Five neutrons in the 0i13/2 shell with a delta force: bounds on the lowest I = 15/2 level

Five neutrons occupy one j = 13/2 orbit, a finite basis of 14 states, as in the simplest model of ¹⁸⁷Pb on a ¹⁸²Pb core. In MeV,
H = −2 n₀ − 0.49 n₂ − 0.27 n₄ − 0.17 n₆ − 0.12 n₈ − 0.08 n₁₀ − 0.05 n₁₂,
where n_J counts the pairs of angular momentum J = 0, 2, …, 12. The pair energies are those of an attractive contact force, scaled and rounded. Bound E, the lowest of the eight levels with total spin I = 15/2.

Bounds are rounded outwards (lower ones down, upper ones up), and the certificate's collected terms down. Gaps and percentages come from the printed numbers.

⟨H⟩ depends only on the mean n_J ≥ 0, so minimizing it under any conditions that every state obeys bounds E from below. There are 5·4/2 = 10 pairs, so E ≥ 10·(−2) = −20. Written as a sum over pairs, I² fixes X = 6 n₂ + 20 n₄ + 42 n₆ + 72 n₈ + 110 n₁₀ + 156 n₁₂ at I(I + 1) + 5·3·j(j + 1) = 255/4 + 2925/4 = 795. These sum rules give −10.07, at n₀ = 255/52 and n₁₂ = 265/52.

The square of the rank-k multipole operator (k = 2, …, 13) can't be negative. Recoupled into pairs, it is G_k = 5 + 2 Σ R_k(J) n_J ≥ 0, with R_k(J) = −14{13/2 13/2 J; 13/2 13/2 k} (a 6j symbol). With v particles unpaired (the seniority), the quasi-spin Casimir gives n₀ = (5 − v)(11 − v)/28. The levels divide into 2 with v = 3 and 6 with v = 5, so n₀ ≤ 4/7.

Of these 13 inequalities the minimum violates seven. Each step imposes the violated one that raises the bound most. Only the closest runners-up are named, and bounds come from the unrounded minima.
1. Imposing n₀ ≤ 4/7 gives E ≥ −3.60, at n₀ = 4/7, n₂ ≈ 4.51 and n₁₂ ≈ 4.92. In its place, G₁₃ (which was −4.8) would give −5.66, G₃ (which was −8.4) would give −6.11 and G₇ (which was −6.0) would give −6.92.
2. G₃ = 5 − (48620 n₀ + 31603 n₂ + 2105 n₄ − 19994 n₆ − 16654 n₈ + 10725 n₁₀ + 17303 n₁₂)/24310 is −5.5 there. Imposing G₃ ≥ 0 gives E ≥ −3.04, at n₀ = 4/7, n₂ ≈ 2.72, n₈ ≈ 3.19 and n₁₂ ≈ 3.52. In its place, G₁₃ (which was −2.0) would give −3.12 and G₅ (which was −2.0) would give −3.45.
3. G₅ = 5 − (184756 n₀ + 39083 n₂ − 81415 n₄ − 2886 n₆ + 64614 n₈ − 60159 n₁₀ + 73931 n₁₂)/92378 is −2.34 there. Imposing G₅ ≥ 0 gives E ≥ −2.98, at n₀ = 4/7, n₂ ≈ 2.342, n₆ ≈ 2.689, n₁₀ ≈ 0.3922 and n₁₂ ≈ 4.006.
Now all 13 hold. For a certificate, subtract the conditions with rounded multipliers, collect terms, and give all 10 pairs the lowest coefficient:
H ≥ H − 1.354 (4/7 − n₀) − 0.09547 G₃ − 0.04632 G₅ − 0.002675 (X − 795)
≥ 0.6439 − 0.3625 n₀ − 0.3624 n₂ − 0.3561 n₄ − 0.3624 n₆ − 0.3457 n₈ − 0.3623 n₁₀ − 0.3623 n₁₂
≥ 0.6439 − 10·0.3625 ≥ −2.99. The unrounded certificate, which isn't printed, proves the stronger −2.98.
Leaving out one group at a time, the linear program falls to −4.70 without seniority and to −3.60 without the odd-rank G_k, and can spare the even-rank G_k.

Trial states in this sector bound E from above. One of greatest G₂, with n_J ≈ 0.24, 1.23, 1.90, 1.35, 1.00, 1.01, 3.27, gives E ≤ −2.19. The best I = 15/2 vector in 66 determinants (20 ms), with n_J ≈ 0.57, 1.14, 0.91, 1.47, 1.62, 1.69, 2.60, gives E ≤ −2.65. The best vector's excess of 0.34 MeV over −2.99 comes from the certificate's terms (multiplier times value in the unrounded state), led by 0.09547·2.01 for G₃ (56%), 0.04632·2.10 for G₅ (29%) and 0.0168·1.62 for n₈ (8%). The other 7% is rounding and smaller terms.

For O of the form a†a†a† (T1) or a†a†a (T2), the three-body terms of O†O + OO† ≥ 0 cancel, which leaves 34 matrix conditions on the n_J, of size ≤ 7. Step 3 violates 14, above all T2 at rank 7/2. That one implies −105 n₀ − 27 n₂ + 142 n₄ + 45 n₆ − 23 n₈ + 123 n₁₀ − 61 n₁₂ ≥ 0, where step 3 has −198, and this cut alone gives −2.91. With all 34, a minimum (uncertified) has n_J ≈ 0.57, 1.69, 0.98, 1.20, 1.05, 1.40, 3.11.
conditions | E ≥ | gap | time
sum rules | −10.07 | 675% | <1 ms
linear program | −2.98 | 30% | 1 ms
+ T1 | −2.98 | 30% | 20 ms
+ T2 | −2.84 | 17% | 60 ms
Gaps to the upper bound are shares of the 1.10 MeV of binding below −1.55, the mean energy of all states. So −2.84 ≤ E ≤ −2.65 MeV, with the lower bound from the T2 row, whose own certificate isn't printed.

Adding ⟨H⟩ ≤ −2.65 and extremizing each n_J encloses its mean in the true lowest state.
J | linear program | + T1, T2
0 | 0.32 to 0.58 | 0.44 to 0.58
2 | 0.00 to 2.75 | 0.44 to 1.94
4 | 0.00 to 4.69 | 0.00 to 3.01
6 | 0.00 to 4.42 | 0.00 to 3.15
8 | 0.00 to 4.28 | 0.05 to 3.27
10 | 0.00 to 6.40 | 0.52 to 4.60
12 | 0.00 to 4.43 | 0.71 to 3.57
An average state has n₀ = 10/91, so the lowest one has at least 4.0 times as many J = 0 pairs.